Borromean windows of ABCD and its parts, in soft-core wells

Particles move in the three-dimensional continuum at zero total momentum, with H = Σkᵢpᵢ² + gΣxᵢⱼ v(rᵢⱼ), p = −i∇ and v(r) = exp(−(r/0.5)²) − exp(−r²). Here k = ħ²/2m is 1/5 for A, 1 for B, 1/5 for C and 1/10 for D, and x is 1 for AB, 0.33 for AC, 0.17 for AD, 0.8 for BC, 0 for BD and 0.2 for CD. For ABC, ABD, ACD, BCD and ABCD, numbered as written, bound the critical g above which H has negative spectrum. Which can be bound while none of their parts is?

Bounds are rounded outwards (lower ones down, upper ones up), which can only narrow a proved window. The table's ratios come from the printed bounds, and are also rounded outwards.

Counting nodes at zero energy shows that p² + gv first binds at g₀ ∈ [3.3324, 3.3325]. So a pair binds at g₀(kᵢ + kⱼ)/x, which is in [3.998, 3.999] for AB, [4.039, 4.040] for AC, [5.880, 5.881] for AD, [4.998, 4.999] for BC and [4.998, 4.999] for CD.
If the kinetic energy T is at least Σaᵢⱼpᵢⱼ², with each pᵢⱼ conjugate to rᵢⱼ, then H ≥ 0 for g ≤ g₀ min(a/x). The naive shares (kᵢ + kⱼ)/(number of bodies − 1) drop each pair's overall motion, and Hall and Post's (kᵢ + kⱼ)(mᵢ + mⱼ)/Σm do not. Better still, take a simplex with squared edges Dᵢⱼ, put (Dⱼₗ − Dᵢₗ)/2Dᵢⱼ of each spectator's pₗ into pᵢⱼ, match T whenever pᵢ = −pⱼ and the rest vanish, and tune D until a is nearly proportional to x. Shares and their equations are exact rationals, used unrounded, and decimals of a/x are rounded down. In the other direction, a trial state has negative energy above g = ⟨T⟩/⟨−Σxv⟩.

ABC. For AB, AC and BC, the naive a/x = (3/5, 20/33, 3/4) gives 1.999, and Hall and Post's (0.6545, 1.101, 9/11) gives 2.181. Edges D₁₂ = 58, D₁₃ = 35 and D₂₃ = 62 give p₁₂ = (p₁ − p₂)/2 + (27/116)p₃, p₁₃ = (p₁ − p₃)/2 + (2/35)p₂ and p₂₃ = (p₂ − p₃)/2 − (23/124)p₁. Matching needs
a₁₂ + 0.1961 a₁₃ + 0.4699 a₂₃ ≈ 1.2
0.0714 a₁₂ + a₁₃ + 0.0989 a₂₃ ≈ 0.4
0.5369 a₁₂ + 0.3104 a₁₃ + a₂₃ ≈ 1.2
so T ≈ 0.8323 p₁₂² + 0.2745 p₁₃² + 0.6679 p₂₃². Now a/x ≥ (0.8323, 0.8317, 0.8348), and nothing binds up to 2.771. A Gaussian with ⟨r²⟩ ≈ (3.92, 2.66, 4.24) has ⟨T⟩ ≤ 1.066 and ⟨Σxv⟩ ≤ −0.2651, so its energy is negative from g = 4.022.

ABD. For AB and AD, the naive a/x = (3/5, 15/17) gives 1.999, and Hall and Post's (9/20, 1.654) gives only 1.499. Better, D's motion relative to AB has the kinetic coefficient 4/15, which its own pairs can share, and that holds them unbound up to g₀ × (4/15)/0.17 ≥ 5.227. So AB's bound, 3.998, applies to ABD too.

ACD. For AC, AD and CD, the naive a/x = (20/33, 15/17, 3/4) gives 2.019, and Hall and Post's (20/33, 45/34, 9/8) gives 2.019. Edges D₁₂ = 54, D₁₃ = 56 and D₂₃ = 53 give p₁₂ = (p₁ − p₂)/2 − (1/36)p₃, p₁₃ = (p₁ − p₃)/2 − (1/112)p₂ and p₂₃ = (p₂ − p₃)/2 + (1/53)p₁. Matching needs
a₁₂ + 0.2590 a₁₃ + 0.2315 a₂₃ ≈ 0.4
0.2785 a₁₂ + a₁₃ + 0.2692 a₂₃ ≈ 0.3
0.2230 a₁₂ + 0.2412 a₁₃ + a₂₃ ≈ 0.3
so T ≈ 0.3140 p₁₂² + 0.1611 p₁₃² + 0.1911 p₂₃². Now a/x ≥ (0.9516, 0.9474, 0.9556), and nothing binds up to 3.157. A Gaussian with ⟨r²⟩ ≈ (3.66, 3.78, 3.61) has ⟨T⟩ ≤ 0.4079 and ⟨Σxv⟩ ≤ −0.08949, so its energy is negative from g = 4.559.

BCD. For BC and CD, the naive a/x = (3/4, 3/4) gives 2.499, and Hall and Post's (9/16, 45/32) gives only 1.874. Edges D₁₂ = 64, D₁₃ = 69 and D₂₃ = 16 give p₁₂ = (p₁ − p₂)/2 − (53/128)p₃, p₁₃ = (p₁ − p₃)/2 − (8/23)p₂ and p₂₃ = (p₂ − p₃)/2 + (5/32)p₁. Matching needs
a₁₂ + 0.7188 a₁₃ + 0.1182 a₂₃ ≈ 1.2
0.8355 a₁₂ + a₁₃ + 0.4307 a₂₃ ≈ 1.1
0.0074 a₁₂ + 0.0232 a₁₃ + a₂₃ ≈ 0.3
so T ≈ 1.164 p₁₂² + 0.001687 p₁₃² + 0.2914 p₂₃². Now a/x ≥ (1.455, 1.456), and nothing binds up to 4.848. A Gaussian with ⟨r²⟩ ≈ (3.82, 6.06, 3.25) has ⟨T⟩ ≤ 0.8972 and ⟨Σxv⟩ ≤ −0.1273, so its energy is negative from g = 7.048.

ABCD. For AB, AC, AD, BC and CD, the naive a/x = (2/5, 0.4040, 10/17, 1/2, 1/2) gives 1.332, and Hall and Post's (12/35, 0.5772, 1.260, 3/7, 15/14) gives only 1.142. Edges D₁₂ = 154, D₁₃ = 81, D₁₄ = 108, D₂₃ = 162, D₂₄ = 205 and D₃₄ = 106 give p₁₂ = (p₁ − p₂)/2 + (81/308)p₃ + (97/308)p₄, p₁₃ = (p₁ − p₃)/2 + (4/81)p₂ − (1/81)p₄, p₁₄ = (p₁ − p₄)/2 + (17/72)p₂ + (25/216)p₃, p₂₃ = (p₂ − p₃)/2 − (73/324)p₁ − (11/36)p₄, p₂₄ = (p₂ − p₄)/2 − (23/205)p₁ − (28/205)p₃ and p₃₄ = (p₃ − p₄)/2 + (27/212)p₁ + (43/212)p₂. Matching needs
a₁₂ + 0.2031 a₁₃ + 0.0696 a₁₄ + 0.5261 a₂₃ + 0.3748 a₂₄ + 0.0057 a₃₄ ≈ 1.2
0.0562 a₁₂ + a₁₃ + 0.1477 a₁₄ + 0.0755 a₂₃ + 0.00059 a₂₄ + 0.1389 a₃₄ ≈ 0.4
0.0342 a₁₂ + 0.2625 a₁₃ + a₁₄ + 0.0064 a₂₃ + 0.1504 a₂₄ + 0.3936 a₃₄ ≈ 0.3
0.5821 a₁₂ + 0.3018 a₁₃ + 0.0145 a₁₄ + a₂₃ + 0.4052 a₂₄ + 0.0883 a₃₄ ≈ 1.2
0.6641 a₁₂ + 0.0038 a₁₃ + 0.5419 a₁₄ + 0.6489 a₂₃ + a₂₄ + 0.4940 a₃₄ ≈ 1.1
0.0027 a₁₂ + 0.2378 a₁₃ + 0.3791 a₁₄ + 0.0378 a₂₃ + 0.1321 a₂₄ + a₃₄ ≈ 0.3
so T ≈ 0.7996 p₁₂² + 0.2648 p₁₃² + 0.1362 p₁₄² + 0.6379 p₂₃² + 0.001711 p₂₄² + 0.1589 p₃₄². Now a/x ≥ (0.7996, 0.8023, 0.8012, 0.7973, 0.7944), and nothing binds up to 2.647. A Gaussian with ⟨r²⟩ ≈ (4.09, 2.57, 3.49, 4.37, 5.88, 3.43) has ⟨T⟩ ≤ 1.197 and ⟨Σxv⟩ ≤ −0.3093, so its energy is negative from g = 3.871.

Sums of correlated Gaussians (their number and time in brackets) give upper bounds. A cluster also has negative spectrum once any part of it does, which gives the better upper bound 3.999 for ABD (from AB) and 4.999 for BCD (from BC). The last column is the critical g relative to the g at which one of the cluster's pairs first binds, so it is at most 1.
cluster | critical g ≥ | ≤, small basis | ≤, large basis | ratio
ABC | 2.771 | 3.330 (8, 0.1 s) | 3.300 (32, 0.8 s) | [0.692, 0.826]
ABD | 3.998 | 4.015 (8, 0.1 s) | 4.004 (32, 1.0 s) | [0.999, 1.000]
ACD | 3.157 | 3.798 (8, 0.2 s) | 3.749 (32, 0.9 s) | [0.781, 0.929]
BCD | 4.848 | 5.031 (8, 0.1 s) | 5.005 (32, 1.0 s) | [0.969, 1.000]
ABCD | 2.647 | 3.276 (10, 0.3 s) | 3.231 (48, 3.7 s) | [0.661, 0.809]
ABC is bound with no bound part for 3.300 < g ≤ 3.998. ABD has exactly the critical g of AB, and so no window. ACD is bound with no bound part for 3.749 < g ≤ 4.039. For BCD no window below the pair's 4.998 is proved. ABCD has negative spectrum before any pair does, but ABC is only excluded up to 2.771, so which of them binds first is undecided.